From density inequalities to an energy bound: No²⁺

The nobelium ion No²⁺ has 100 electrons and a fixed nucleus, with H = Σᵢ(−½∇ᵢ² − 102/rᵢ) + W (continuum, nonrelativistic, atomic units), where W sums 1/rᵢⱼ over 4950 pairs. A state with density ρ has kinetic energy T ≥ K∫ρ^(5/3) with K = 2.235 (Lieb–Thirring, with Frank, Hundertmark, Jex and Nam's constant), and ⟨W⟩ ≥ D(ρ) − C∫ρ^(4/3) with C = 1.68 (Lieb–Oxford), where D is the Hartree energy. Use them to bound No²⁺'s lowest energy E.

Bounds are rounded outwards (lower ones down, upper ones up). Gaps and percentages come from the printed numbers.

The Hartree–Fock determinant [Rn] 5f¹⁴ ¹S gives E ≤ −32788. It has T = 32789 against K∫ρ^(5/3) = 24439, and a repulsion 512 below its Hartree energy against the allowance C∫ρ^(4/3) = 1125 (ρ spherically averaged). So Lieb–Thirring gives away 8350, or 25% of T, and Lieb–Oxford 613.

Without W, Lieb–Thirring gives E ≥ −1.471 × 102² × 100^(1/3) ≥ −71037, where the exact shells give −102²(2/2 + 8/8 + 18/18 + 32/32 + 40/50) ≥ −49940. To keep W, use D(ρ) ≥ ∫Vρ − D(σ), which drops D(ρ − σ) ≥ 0. Here σ is a sum of Gaussians of charges q and radii a, with the potential V = Σq erf(r/a)/r. Then E ≥ 100μ − D(σ) + ∫min[Kρ^(5/3) − Cρ^(4/3) − (102/r − V + μ)ρ], minimized over ρ at each point. With (q, a) = (2.9, 0.011), (14.9, 0.052), (38.8, 0.17), (41.3, 0.55) and μ = −2.4, E ≥ −49491. That beats the bare shells by 449.

Instead, apply Lieb–Thirring only to a share ε of T, just to tame the concave term, and keep the rest exact. As f(ρ) = εKρ^(5/3) − Cρ^(4/3) ≥ −C²ρ/(4εK), that costs about εT + 100C²/(4εK) = 32789ε + 31.6/ε, which suggests ε ≈ 0.031. The full bound is best at ε = 0.03, which leaves 100 electrons in h = −0.485∇² − 102/r + V − C²/(0.12K), a shift of about 10.5. Then (q, a) = (2, 0.011), (11.9, 0.053), (33.2, 0.18), (30, 0.47), (22.6, 1.1) gives D(σ) ≤ 12840.34 (the unrounded sum of self-energies near 145, 1066, 2443, 764, 185 and cross terms near 496, 415, 144, 46.4, 2376, 852, 276, 2233, 760, 640) and, per electron, the lower bounds 1s² −4687.74, 2s² −832.37, 2p⁶ −807.40, 3s² −222.99, 3p⁶ −210.80, 3d¹⁰ −187.69, 4s² −65.96, 4p⁶ −60.11, 4d¹⁰ −49.06, 4f¹⁴ −33.87, 5s² −22.35, 5p⁶ −19.99, 5d¹⁰ −15.78, 6s² −12.03, 6p⁶ −11.45, 5f¹² −10.95, 7s² −10.95, so E ≥ −21498.16 − 12840.34 ≥ −34339.

A better line under f is a tangent to its convex envelope g, taken at the local value of σ: f(ρ) ≥ g(σ) + g′(σ)(ρ − σ). For ε = 0.045, g = f above ρ = (C/(2εK))³ = 583, where the determinant has about 25 electrons. Now h = −0.4775∇² − 102/r + V + g′(σ), with (q, a) = (0.17, 0.0044), (1.2, 0.01), (5.5, 0.035), (15.5, 0.093), (37, 0.24), (38.5, 0.78). The tables give its terms at a few radii (adding V's parts as rounded), and then its filled levels beside the unscreened ones.

r | σ | V | g′(σ)
0.01 | 106000 | 17 + 101 + 173 + 187 + 174 + 56 = 708 | 269
0.03 | 14700 | 6 + 40 + 142 + 182 + 173 + 56 = 599 | 45.7
0.1 | 1510 | 2 + 12 + 55 + 135 + 164 + 55 = 423 | −3.64
0.3 | 113 | 0.6 + 4.0 + 18.3 + 51.7 + 113.8 + 53.1 = 241.5 | −7.02
1 | 2.82 | 0.2 + 1.2 + 5.5 + 15.5 + 37.0 + 35.8 = 95.2 | −7.02
3 | under 0.001 | 0.06 + 0.40 + 1.83 + 5.17 + 12.33 + 12.83 = 32.62 | −7.02

subshell | electrons | −102²/(1.91n²) | determinant's orbital energy | level ≥
1s | 2 | −5447 | −4602 | −4513.45
2s | 2 | −1362 | −822 | −810.26
2p | 6 | −1362 | −798 | −788.53
3s | 2 | −605 | −217 | −216.85
3p | 6 | −605 | −205 | −205.79
3d | 10 | −605 | −182 | −184.85
4s | 2 | −340 | −59.5 | −62.28
4p | 6 | −340 | −53.5 | −56.85
4d | 10 | −340 | −42.3 | −46.52
4f | 14 | −340 | −26.8 | −31.84
5s | 2 | −218 | −14.0 | −19.38
5p | 6 | −218 | −11.5 | −17.10
5d | 10 | −218 | −6.94 | −12.98
6s | 2 | −151 | −2.34 | −9.06
6p | 6 | −151 | −1.56 | −8.57
5f | 14 | −218 | −1.42 | −8.05

With D(σ) ≤ 12857.40 (the unrounded sum of self-energies near 2.62, 57.4, 345, 1031, 2276, 758 and cross terms near 21.1, 29.9, 31.9, 29.6, 9.47, 205, 224, 209, 66.8, 968, 947, 306, 2514, 857, 1970) and ∫[σg′(σ) − g(σ)] ≤ 437.63, E ≥ −20725.56 − 12857.40 − 437.63 ≥ −34021. Other shares, with σ refitted, give:

ε | constant shift: E ≥ | tangent: E ≥ | gain
0.01 | −35771 | −35758 | 13
0.02 | −34525 | −34435 | 90
0.09 | −35832 | −34259 | 1573
0.2 | −40518 | −35241 | 5277

Evaluating each step in the determinant splits the gap (uncertified):

step | constant, ε = 0.03 | tangent, ε = 0.045
Lieb–Oxford | 613 | 613
Lieb–Thirring on εT | 251 | 376
replacing f by a line | 661 | 226
D(ρ − σ) | 7 | 4
the rest (orbital relaxation, mesh and rounding) | 19 | 14

The pointwise, constant and tangent bounds miss the determinant by 51%, 4.7% and 3.8% of its energy. In the last, Lieb–Oxford causes 50% of the gap. The bound −34021 closes 93% of the bare shells' gap. Onsager's smearing, which needs no share of T, gives the best bound, E ≥ −33289. The pointwise, constant and tangent bounds took 0.4, 2 and 8 seconds, but the constant one started from the σ of Onsager's bound, which took 5.